Charge transfer with three strictly correlated electrons on 10 sites of a simple cubic lattice

A finite lattice model has three electrons, at most one per site. The sites are A (1,0,0), B (1,0,1), C (0,1,1), D (1,1,1), E (2,1,1), F (0,0,2), G (0,1,2), H (1,1,2), J (2,1,2), K (1,0,3). The Coulomb pair energy 60/r is rounded to w = 60, 42, 35, 30, 27, 24, 20 at squared distances r² = 1, 2, 3, 4, 5, 6, 9. For 0 ≤ x ≤ 0.7 the mean occupations are ρ = A 0.1, B 0.5, C 0.3, D 0.5, E x, F 0.3, G 0.3, H 0.7 − x, J 0.2, K 0.1. A plan is a mixture of configurations (lists of occupied sites) with these means, and V(x) is the least mean repulsion of any plan.

The pair energies are
   B  C  D  E  F  G  H  J  K
A 60 35 42 35 27 24 27 24 20
B    42 60 42 42 35 42 35 30
C       60 30 42 60 42 27 24
D          60 35 42 60 42 27
E             24 27 42 60 24
F                60 42 27 42
G                   60 30 35
H                      60 42
J                         35

Lower bounds. For a potential u on the sites, let c be the least of repulsion minus summed u over the 120 configurations. Averaging over a plan gives V(x) ≥ c + Σ u_i ρ_i(x), a line of slope u_E − u_H. Each u below is optimal at the stated x, and a configuration that attains c is in brackets.
1. At x = 0, u = (4, 31, 15, 45, 14, 12, 22, 43, 10, 0) has c = 108 − 71 = 37 (ADG) and Σuρ = 85.2 − 29x, so V ≥ 122.2 − 29x.
2. At x = 0.7, u = (12, 40, 29, 65, 33, 9, 19, 40, 18, 0) has c = 108 − 96 = 12 (ADG) and Σuρ = 102.4 − 7x, so V ≥ 114.4 − 7x.
3. Lines 1 and 2 cross at x ≈ 0.35, where u = (6, 34, 23, 54, 22, 14, 19, 40, 7, 0) has c = 108 − 79 = 29 (ADG) and Σuρ = 90.8 − 18x, so V ≥ 119.8 − 18x.
4. Lines 1 and 3 cross at x ≈ 0.22, where u = (4, 32, 21, 52, 20, 12, 19, 40, 7, 0) has c = 108 − 75 = 33 (ADG) and Σuρ = 87.4 − 20x, so V ≥ 120.4 − 20x.
5. Lines 2 and 3 cross at x ≈ 0.49, where u = (12, 40, 29, 60, 28, 14, 19, 40, 13, 0) has c = 108 − 91 = 17 (ADG) and Σuρ = 100.4 − 12x, so V ≥ 117.4 − 12x.

Upper bounds. At both ends, and wherever the highest line changes, a plan attains it:
x = 0: 0.3 BCH + 0.3 DFH + 0.2 BGJ + 0.1 ADH + 0.1 DGK costs 0.3·126 + 0.3·137 + 0.2·100 + 0.1·129 + 0.1·104 = 122.2.
Lines 1 and 4, x = 1.8/9 = 0.2: 0.3 BCH + 0.2 BEG + 0.2 DFJ + 0.1 ADH + 0.1 DFH + 0.1 DGK costs 0.3·126 + 0.2·104 + 0.2·104 + 0.1·129 + 0.1·137 + 0.1·104 = 116.4.
Lines 4 and 3, x = 0.6/2 = 0.3: 0.2 BCH + 0.2 BEG + 0.2 DFJ + 0.1 ADG + 0.1 BDK + 0.1 CEH + 0.1 DFH costs 0.2·126 + 0.2·104 + 0.2·104 + 0.1·108 + 0.1·117 + 0.1·114 + 0.1·137 = 114.4.
Lines 3 and 5, x = 2.4/6 = 0.4: 0.2 BCH + 0.2 BEG + 0.2 DFJ + 0.1 ADG + 0.1 BDK + 0.1 CEH + 0.1 DEF costs 0.2·126 + 0.2·104 + 0.2·104 + 0.1·108 + 0.1·117 + 0.1·114 + 0.1·119 = 112.6.
Lines 5 and 2, x = 3/5 = 0.6: 0.2 BCE + 0.2 BEG + 0.2 DFJ + 0.1 ADG + 0.1 BDK + 0.1 CEH + 0.1 DEF costs 0.2·114 + 0.2·104 + 0.2·104 + 0.1·108 + 0.1·117 + 0.1·114 + 0.1·119 = 110.2.
x = 0.7: 0.3 BCE + 0.2 BEG + 0.2 DFJ + 0.1 ADK + 0.1 DEF + 0.1 DEG costs 0.3·114 + 0.2·104 + 0.2·104 + 0.1·89 + 0.1·119 + 0.1·129 = 109.5.
Mixing neighbouring plans attains it in between, so V is exact throughout. Its greatest sag below its end-to-end chord is 2.36, and relative to that the largest gap was 64% with 2 lines and 23% with 3 or 4.

At a kink two potentials are optimal, so their difference stops a combination of counts n from fluctuating:
x | slope | in every optimal plan
0.2 | −29 → −20 | 10n(D) + 9n(CE) + 4n(B) + 3n(AFK) = 13, and also n(CDE) = 1
0.3 | −20 → −18 | n(GHJK) = 1
0.4 | −18 → −12 | n(FGHK) = 1
0.6 | −12 → −7 | n(DEJ) − n(F) = 1
For any bias b between −29 and −20, V(x) − bx is least at x = 0.2.